Casimir inequalities for the spin-(½, ½, ½, 1) Heisenberg dimer–plaquette chain

Each cell n ∈ ℤ has spins aₙ, bₙ, cₙ and dₙ of lengths ½, ½, ½ and 1 (ħ = 1), and

H = Σₙ [−aₙ·bₙ − aₙ·cₙ − bₙ·dₙ − cₙ·dₙ + bₙ·cₙ + 2 dₙ·aₙ₊₁].

Bound the ground-state energy per cell, e, in exact rationals by adding angular momenta.

Bounds and percentage ranges are rounded outwards (lower ends down, upper ends up). The gap and percentages come from the printed bounds.

Averaged over n, let x = ⟨aₙ·bₙ + aₙ·cₙ⟩/2, y = ⟨bₙ·dₙ + cₙ·dₙ⟩/2, z = ⟨bₙ·cₙ⟩ and u = ⟨dₙ·aₙ₊₁⟩, so that e = −2x − 2y + z + 2u. A block here is two groups of spins, with one coupling inside each and one between them. The pairs in a group of total length A add up to [A(A + 1) − Σs(s + 1)]/2, and groups of lengths A ≥ B have a scalar product in [−B(A + 1), AB]. A block's lowest level, averaged over its images under the lattice's symmetries, is a linear inequality on the means, and a linear program combines these.

Single bonds give x ≤ 1/4, y ≤ 1/2, z ≥ −3/4 and u ≥ −1, so e ≥ −1/2 − 1 − 3/4 − 2 = −17/4 = −4.25.

Blocks of three spins:
- With b₁ + c₁ of length 0 or 1, −d₁·(b₁ + c₁) + b₁·c₁ is at least 0 − 3/4 = −3/4 or −1 + 1/4 = −3/4, so −2y + z ≥ −3/4 (the last optimum had −7/4).
Then e = −2x + (−2y + z) + 2u ≥ −1/2 − 3/4 − 2 = −13/4 = −3.25. An optimal point is x = 1/4, y = 1/2, z = 1/4, u = −1. Such blocks of four, five or six gain nothing in x, y, z and u alone.

All two-group blocks of up to six among seven consecutive spins (ordered a₁, b₁, c₁, d₁, a₂, …), with 16 unknowns, stay at −13/4.

From above, take products of blocks in which two groups at full length are coupled to their least total spin. The projection theorem gives the moments, and a bond between blocks has their product. Periods of 1 and 2 cells were searched.
- Single spins, repeated every two cells: point a₁, b₁, c₁, d₁ up and a₂, b₂, c₂, d₂ down. Then x = 1/4, y = 1/2, z = 1/4 and u = −1/2, so e ≤ −9/4 = −2.25.
- Pairs, repeated every cell: couple b₁ with c₁ to a singlet, so that ⟨b₁·c₁⟩ = −3/4; couple d₁ with a₂ to total spin ½, pointing up, so that ⟨d₁·a₂⟩ = −1, ⟨dᶻ₁⟩ = 2/3 and ⟨aᶻ₂⟩ = −1/6. Then x = 0, y = 0, z = −3/4 and u = −1, so e ≤ −11/4 = −2.75.
- Up to five spins: nothing lower was found.

Numerically, locally translation-invariant density matrices on 10 spins certify e ≥ −2.932 (1 s for the best cluster tried), and a matrix-product state of bond dimension 32 certifies e ≤ −2.906 (1 s). The gap between the rational bounds −13/4 and −11/4 is 0.500, about 17% of |e| ≈ 2.906. By the numerical bounds, the rational lower bound's own error is 63 to 69% of that gap.

The matrix-product state has x = 0.203, y = 0.447, z = 0.250 and u = −0.928 (uncertified). Its excess over −13/4 is the sum of each inequality's slack times its multiplier:

inequality | slack | multiplier | product
x ≤ 1/4 | 0.047 | 2 | 0.094
−2y + z ≥ −3/4 | 0.106 | 1 | 0.106
u ≥ −1 | 0.072 | 2 | 0.144

These products, from the rounded means, add up to 0.344.